Seven quantum particles joined as a network of 11 bonds: bounds from springs

Seven distinguishable particles of mass 1, except that number 4 has mass 4, move in the two-dimensional continuum at zero total momentum. They are bonded along 13, 14, 16, 23, 24, 27, 34, 35, 36, 45, 56, and H = Σpᵢ²/2mᵢ + Σ_bonds v(r), with ħ = 1. Bound the ground-state energy E for v = −1/r and v = r⁴.

Bounds are rounded outwards (lower ones down, upper ones up), and the constants in their formulas in the safe direction. Percentages come from the printed numbers.

If the kinetic energy is at least Σap², with each p conjugate to its bond, then E is at least the sum of the lowest levels e(a) of ap² + v. The naive split divides each particle's 1/2m equally among its bonds. Any springs kr²/2 on the bonds give a split that wastes nothing: if their ground state has ⟨r²⟩ = D on a bond, then a = kD²/2 and p = Σₗ⟨rₗ·r⟩pₗ/⟨r²⟩ (optimized Hall–Post). In the tables D, a and e are rounded down in turn, and sums count each bond of a row. For k = 1 the normal modes' z = ω² solve (z − 3)(2z⁵ − 32z⁴ + 186z³ − 478z² + 521z − 185) = 0, and are 0.678, 1.55, 3, 3.27, 4.45, 6.05, so Σω = ΣD ≈ 10.18.
bonds | naive a | D | a
13, 35 | 1/6 + 1/10 = 4/15 | 0.93180 | 0.43412
14, 45 | 1/6 + 1/32 = 19/96 | 0.77497 | 0.30028
16, 56 | 1/6 + 1/6 = 1/3 | 1.02117 | 0.52139
23 | 1/6 + 1/10 = 4/15 | 1.00551 | 0.50552
24 | 1/6 + 1/32 = 19/96 | 0.81077 | 0.32867
27 | 1/6 + 1/2 = 2/3 | 1.31742 | 0.86779
34 | 1/10 + 1/32 = 21/160 | 0.65405 | 0.21389
36 | 1/10 + 1/6 = 4/15 | 0.93442 | 0.43657

For v = −1/r, scaling gives e(a) = −1/a. The best springs obey k ∝ 1/D^(3/2), solved by iteration (0.06 s) and rounded.
bond | naive e | e at k = 1 | tuned k | D | a | e
13 (×2) | −3.750 | −2.304 | 0.49 | 1.2806 | 0.4017 | −2.490
14 (×2) | −5.053 | −3.331 | 0.71 | 0.9963 | 0.3523 | −2.839
16 (×2) | −3.000 | −1.918 | 0.35 | 1.5900 | 0.4424 | −2.261
23 | −3.750 | −1.979 | 0.39 | 1.4896 | 0.4326 | −2.312
24 | −5.053 | −3.043 | 0.55 | 1.1763 | 0.3805 | −2.629
27 | −1.500 | −1.153 | 0.076 | 4.4199 | 0.7423 | −1.348
34 | −7.620 | −4.676 | 1 | 0.7916 | 0.3133 | −3.192
36 | −3.750 | −2.291 | 0.41 | 1.4317 | 0.4202 | −2.380
Summing over bonds gives E ≥ −45.279 (naive), −28.248 (k = 1) and −27.041 (tuned k). Parabolas α + 4.04 kr²/2 that touch v lie above it, so envelope theory gives Σα + Σω ≤ −20.275 + 6.726 × √4.04, and E ≤ −6.755. A Gaussian with variances sD has ⟨H⟩ ≤ 1.6814/s − 11.948/√s, so E ≤ −21.225 at s = 0.0792. Write it as exp(−ρ²/4s). Any function of this hyperradius ρ sees at most −0.56047∇² − 38.737/ρ in 12 dimensions, the operator that reproduces those terms, so E ≤ −22.126.
Thus −27.041 ≤ E ≤ −22.126. Relative to the best upper bound, the three splits fall short by 105%, 28% and 22%, and the envelope misses by 69%. Tuning the springs closes 20% of the gap left at k = 1.

For v = r⁴, scaling gives e(a) ≥ 2.34482 a^(2/3). The best springs obey k ∝ D, solved by iteration (0.06 s) and rounded.
bond | naive e | e at k = 1 | tuned k | D | a | e
13 (×2) | 0.971 | 1.3443 | 0.8 | 1.05962 | 0.44911 | 1.3751
14 (×2) | 0.796 | 1.0514 | 0.68 | 0.91124 | 0.28232 | 1.0091
16 (×2) | 1.127 | 1.5189 | 0.85 | 1.13176 | 0.54437 | 1.5632
23 | 0.971 | 1.4879 | 0.85 | 1.12831 | 0.54106 | 1.5569
24 | 0.796 | 1.1167 | 0.7 | 0.93736 | 0.30752 | 1.0682
27 | 1.789 | 2.1333 | 1 | 1.32983 | 0.88422 | 2.1601
34 | 0.605 | 0.8386 | 0.59 | 0.78188 | 0.18034 | 0.7484
36 | 0.971 | 1.3494 | 0.79 | 1.04567 | 0.43190 | 1.3397
Summing over bonds gives E ≥ 10.920 (naive), 14.7551 (k = 1) and 14.7681 (tuned k). Parabolas α + 3.05 kr²/2 that touch v lie below it, so envelope theory gives Σα + Σω ≥ −3.974 + 9.091 × √3.05, and E ≥ 11.902. A Gaussian with variances sD has ⟨H⟩ ≤ 2.2728/s + 96.746 s², so E ≤ 14.998 at s = 0.227. Functions of its hyperradius see at most −0.75760∇² + 0.57587 ρ⁴ in 12 dimensions, so E ≤ 14.928.
Thus 14.7681 ≤ E ≤ 14.928. Relative to the best upper bound, the three splits fall short by 27%, 1.2% and 1.1%, and the envelope misses by 20%. Tuning the springs closes 8% of the gap left at k = 1.